Twelve quantum particles joined as a Möbius ladder with six rungs: bounds from springs

Twelve distinguishable particles of mass 1, except that number 12 has mass 10, move in the three-dimensional continuum at zero total momentum. They are bonded along 1–2, 1–7, 1–12, 2–3, 2–8, 3–4, 3–9, 4–5, 4–10, 5–6, 5–11, 6–7, 6–12, 7–8, 8–9, 9–10, 10–11, 11–12, and H = Σpᵢ²/2mᵢ + Σ_bonds v(r), with ħ = 1. Bound the ground-state energy E for v = ln r and v = r⁶.

Bounds are rounded outwards (lower ones down, upper ones up), and the constants in their formulas in the safe direction. Percentages come from the printed numbers.

If the kinetic energy is at least Σap², with each p conjugate to its bond, then E is at least the sum of the lowest levels e(a) of ap² + v. The naive split divides each particle's 1/2m equally among its bonds. Any springs kr²/2 on the bonds give a split that wastes nothing: if their ground state has ⟨r²⟩ = (3/2)D on a bond, then a = kD²/2 and p = Σₗ⟨rₗ·r⟩pₗ/⟨r²⟩ (optimized Hall–Post). In the tables D, a and e are rounded down in turn, and sums count each bond of a row. For k = 1 the normal modes' z = ω² solve (z − 1)(z − 3)(z − 4)²(z² − 8z + 13)(10z⁵ − 133z⁴ + 636z³ − 1330z² + 1144z − 273) = 0, and are 0.375, 1, 1.50, 2.27, 2.61, 3, 3.51, 4, 4, 5.31, 5.73, so Σω = ΣD ≈ 18.26.
bonds | naive a | D | a
1–2, 10–11 | 1/6 + 1/6 = 1/3 | 1.06782 | 0.57011
1–7, 5–11 | 1/6 + 1/6 = 1/3 | 1.04983 | 0.55107
1–12, 11–12 | 1/6 + 1/60 = 11/60 | 0.75802 | 0.28729
2–3, 9–10 | 1/6 + 1/6 = 1/3 | 1.07745 | 0.58044
2–8, 4–10 | 1/6 + 1/6 = 1/3 | 1.05430 | 0.55577
3–4, 8–9 | 1/6 + 1/6 = 1/3 | 1.07794 | 0.58097
3–9 | 1/6 + 1/6 = 1/3 | 1.05446 | 0.55594
4–5, 7–8 | 1/6 + 1/6 = 1/3 | 1.07576 | 0.57862
5–6, 6–7 | 1/6 + 1/6 = 1/3 | 1.07225 | 0.57486
6–12 | 1/6 + 1/60 = 11/60 | 0.73974 | 0.27360

For v = ln r, scaling gives e(a) ≥ 1.04433 + (ln a)/2. The best springs obey k ∝ 1/D, solved by iteration (0.2 s) and rounded.
bond | naive e | e at k = 1 | tuned k | D | a | e
1–2 (×2) | 0.4950 | 0.7633 | 0.6 | 1.3466 | 0.5439 | 0.7398
1–7 (×2) | 0.4950 | 0.7463 | 0.62 | 1.2991 | 0.5231 | 0.7203
1–12 (×2) | 0.1961 | 0.4206 | 0.97 | 0.8343 | 0.3375 | 0.5012
2–3 (×2) | 0.4950 | 0.7723 | 0.57 | 1.4132 | 0.5691 | 0.7624
2–8 (×2) | 0.4950 | 0.7506 | 0.59 | 1.3739 | 0.5568 | 0.7515
3–4 (×2) | 0.4950 | 0.7728 | 0.57 | 1.4179 | 0.5729 | 0.7658
3–9 | 0.4950 | 0.7507 | 0.59 | 1.3810 | 0.5626 | 0.7567
4–5 (×2) | 0.4950 | 0.7707 | 0.58 | 1.4004 | 0.5687 | 0.7621
5–6 (×2) | 0.4950 | 0.7675 | 0.61 | 1.3254 | 0.5357 | 0.7322
6–12 | 0.1961 | 0.3962 | 1 | 0.8098 | 0.3278 | 0.4866
Summing over bonds gives E ≥ 8.0133 (naive), 12.6751 (k = 1) and 12.7139 (tuned k). Parabolas α + 0.679 kr²/2 that touch v lie above it, so envelope theory gives Σα + (3/2)Σω ≤ −1.5417 + 21.8407 × √0.679, and E ≤ 16.4554. A Gaussian with variances sD has ⟨H⟩ ≤ 5.4602/s + 9 ln s + 8.6322, so E ≤ 13.1346 at s = 0.607. Write it as exp(−ρ²/4s). Any function of this hyperradius ρ sees at most −0.66185∇² + 18 ln ρ − 22.560 in 33 dimensions, the operator that reproduces those terms, so E ≤ 13.0896.
Thus 12.7139 ≤ E ≤ 13.0896. Relative to ⟨T⟩ = 9, the three splits fall short by 56%, 4.6% and 4.2%, and the envelope misses by 37%. Tuning the springs closes 9% of the gap left at k = 1.

For v = r⁶, scaling gives e(a) ≥ 4.33859 a^(3/4). The best springs obey k ∝ D², solved by iteration (0.2 s) and rounded.
bond | naive e | e at k = 1 | tuned k | D | a | e
1–2 (×2) | 1.903 | 2.8465 | 0.99 | 1.09875 | 0.59758 | 2.9488
1–7 (×2) | 1.903 | 2.7749 | 0.97 | 1.09100 | 0.57728 | 2.8733
1–12 (×2) | 1.215 | 1.7025 | 0.63 | 0.87591 | 0.24167 | 1.4954
2–3 (×2) | 1.903 | 2.8851 | 0.98 | 1.09444 | 0.58692 | 2.9092
2–8 (×2) | 1.903 | 2.7926 | 0.95 | 1.07627 | 0.55021 | 2.7716
3–4 (×2) | 1.903 | 2.8871 | 0.98 | 1.09397 | 0.58641 | 2.9073
3–9 | 1.903 | 2.7933 | 0.95 | 1.07557 | 0.54950 | 2.7690
4–5 (×2) | 1.903 | 2.8783 | 0.97 | 1.09339 | 0.57981 | 2.8827
5–6 (×2) | 1.903 | 2.8643 | 1 | 1.10768 | 0.61347 | 3.0074
6–12 | 1.215 | 1.6412 | 0.6 | 0.85821 | 0.22095 | 1.3981
Summing over bonds gives E ≥ 32.190 (naive), 47.6971 (k = 1) and 47.7585 (tuned k). Parabolas α + 4.06 kr²/2 that touch v lie below it, so envelope theory gives Σα + (3/2)Σω ≥ −17.718 + 26.404 × √4.06, and E ≥ 35.484. A Gaussian with variances sD has ⟨H⟩ ≤ 6.6013/s + 2261.4 s³, so E ≤ 49.836 at s = 0.177. Functions of its hyperradius see at most −0.80016∇² + 0.052917 ρ⁶ in 33 dimensions, so E ≤ 49.482.
Thus 47.7585 ≤ E ≤ 49.482. Relative to the best upper bound, the three splits fall short by 35%, 3.6% and 3.5%, and the envelope misses by 28%. Tuning the springs closes 3% of the gap left at k = 1.